Casimir inequalities for the spin-½ Heisenberg cross-coupled ladder

Each cell n ∈ ℤ has spins aₙ and bₙ of length ½ (ħ = 1), and

H = Σₙ [aₙ·aₙ₊₁ + bₙ·bₙ₊₁ + aₙ·bₙ + aₙ·bₙ₊₁ + bₙ·aₙ₊₁].

Bound the ground-state energy per cell, e, in exact rationals by adding angular momenta.

Bounds and percentage ranges are rounded outwards (lower ends down, upper ends up), but a fraction's decimal after ≈ is rounded to the nearest. The gap and percentages come from the printed bounds.

Averaged over n, let x = ⟨aₙ·aₙ₊₁ + bₙ·bₙ₊₁⟩/2, y = ⟨aₙ·bₙ⟩ and z = ⟨aₙ·bₙ₊₁ + bₙ·aₙ₊₁⟩/2, so that e = 2x + y + 2z. A block here is two groups of spins, with one coupling inside each and one between them. The pairs in a group of total length A add up to [A(A + 1) − Σs(s + 1)]/2, and groups of lengths A ≥ B have a scalar product in [−B(A + 1), AB]. A block's lowest level, averaged over its images under the lattice's symmetries, is a linear inequality on the means, and a linear program combines these.

Single bonds give x ≥ −3/4, y ≥ −3/4 and z ≥ −3/4, so e ≥ −3/2 − 3/4 − 3/2 = −15/4 = −3.75.

Blocks of three spins:
- a₂·(a₁ + a₃) ≥ −½×(1 + 1), so x ≥ −1/2 (the last optimum had −3/4).
- (a₁ + b₁ + a₂)² ≥ 3/4 (spin ½ or more) puts its three pairs' sum at or above (3/4 − 3×3/4)/2, so x + y + z ≥ −3/4 (was −9/4).
- b₂·(a₁ + a₃) ≥ −½×(1 + 1), so z ≥ −1/2 (was −3/4).
Then e = x + (x + y + z) + z ≥ −1/2 − 3/4 − 1/2 = −7/4 = −1.75. An optimal point is x = −1/2, y = 1/4, z = −1/2.

Blocks of four spins:
- a₂·(a₁ + b₁ + a₃) ≥ −½×(3/2 + 1), so 2x + z ≥ −5/4 (was −3/2).
- b₂·(a₁ + b₁ + a₃) ≥ −½×(3/2 + 1), so x + 2z ≥ −5/4 (was −3/2).
Then e = (x + y + z) + (1/3)(2x + z) + (1/3)(x + 2z) ≥ −3/4 − 5/12 − 5/12 = −19/12 ≈ −1.5833. An optimal point is x = −5/12, y = 1/12, z = −5/12.

Blocks of five spins:
- With a₂ + b₂ of length 0 or 1, 2 (a₂ + b₂)·(a₁ + b₁ + a₃) + 5 a₂·b₂ is at least 0 − 15/4 = −15/4 or −5 + 5/4 = −15/4, so 6x + 5y + 6z ≥ −15/4 (was −55/12).
- a₂·(a₁ + b₁ + a₃ + b₃) ≥ −½×(2 + 1), so x + z ≥ −3/4 (was −5/6).
Then e = (1/5)(6x + 5y + 6z) + (4/5)(x + z) ≥ −3/4 − 3/5 = −27/20 = −1.35. An optimal point is x = −1/4, y = 3/20, z = −1/2.

Blocks of six spins:
- With a₂ + b₂ of length 0 or 1, (a₂ + b₂)·(a₁ + b₁ + a₃ + b₃) + 3 a₂·b₂ is at least 0 − 9/4 = −9/4 or −3 + 3/4 = −9/4, so 4x + 3y + 4z ≥ −9/4 (was −51/20).
Then e = (1/3)(4x + 3y + 4z) + (2/3)(x + z) ≥ −3/4 − 1/2 = −5/4 = −1.25. An optimal point is x = −1/4, y = 1/4, z = −1/2.

All two-group blocks of up to six among seven consecutive spins (ordered a₁, b₁, a₂, …), with 7 unknowns, stay at −5/4.

From above, take products of blocks in which two groups at full length are coupled to their least total spin. The projection theorem gives the moments, and a bond between blocks has their product. Periods of 1, 2, 3 and 4 cells were searched.
- Single spins, repeated every two cells: point a₁, b₁ up and a₂, b₂ down. Then x = −1/4, y = 1/4 and z = −1/4, so e ≤ −3/4 = −0.75.
- Pairs: nothing lower was found.
- Up to four spins, repeated every two cells: couple b₁ + a₃ (spin 1) with a₂ + b₂ (spin 1) to a singlet, so that, for example, ⟨b₁·a₂⟩ = −1/2. Then x = (2×0 − 2×1/2)/4 = −1/4, y = (0 + 1/4)/2 = 1/8 and z = (−2×1/2 + 2×0)/4 = −1/4, so e ≤ −7/8 = −0.875.

Numerically, weighted clusters of 13 spins certify e ≥ −1.180 (9 s for the best cluster tried), and a matrix-product state of bond dimension 32 certifies e ≤ −1.151 (0.8 s). The gap between the rational bounds −5/4 and −7/8 is 0.375, about 33% of |e| ≈ 1.151. By the numerical bounds, the rational lower bound's own error is 18 to 27% of that gap.

The matrix-product state has x = −0.350, y = 0.250 and z = −0.350 (uncertified). Its excess over −5/4, which includes its own error, is the sum of each inequality's slack times its multiplier:

inequality | slack | multiplier | product
4x + 3y + 4z ≥ −9/4 | 0.200 | 1/3 | 0.067
x + z ≥ −3/4 | 0.050 | 2/3 | 0.033

These products, from the rounded means, add up to 0.100.

With coupling J on the z bonds, e = 2x + y + 2Jz. Other blocks then matter too:
- a₂·(a₁ + b₂ + a₃) ≥ −½×(3/2 + 1), so 2x + y ≥ −5/4.

J | optimal x, y, z | e ≥
0 to 2/3 | −1/2, −1/4, 1/8 | −5/4 + (1/4)J
2/3 to 1 | −1/2, 1/4, −1/4 | −3/4 − (1/2)J
1 to 4 | −1/4, 1/4, −1/2 | −1/4 − J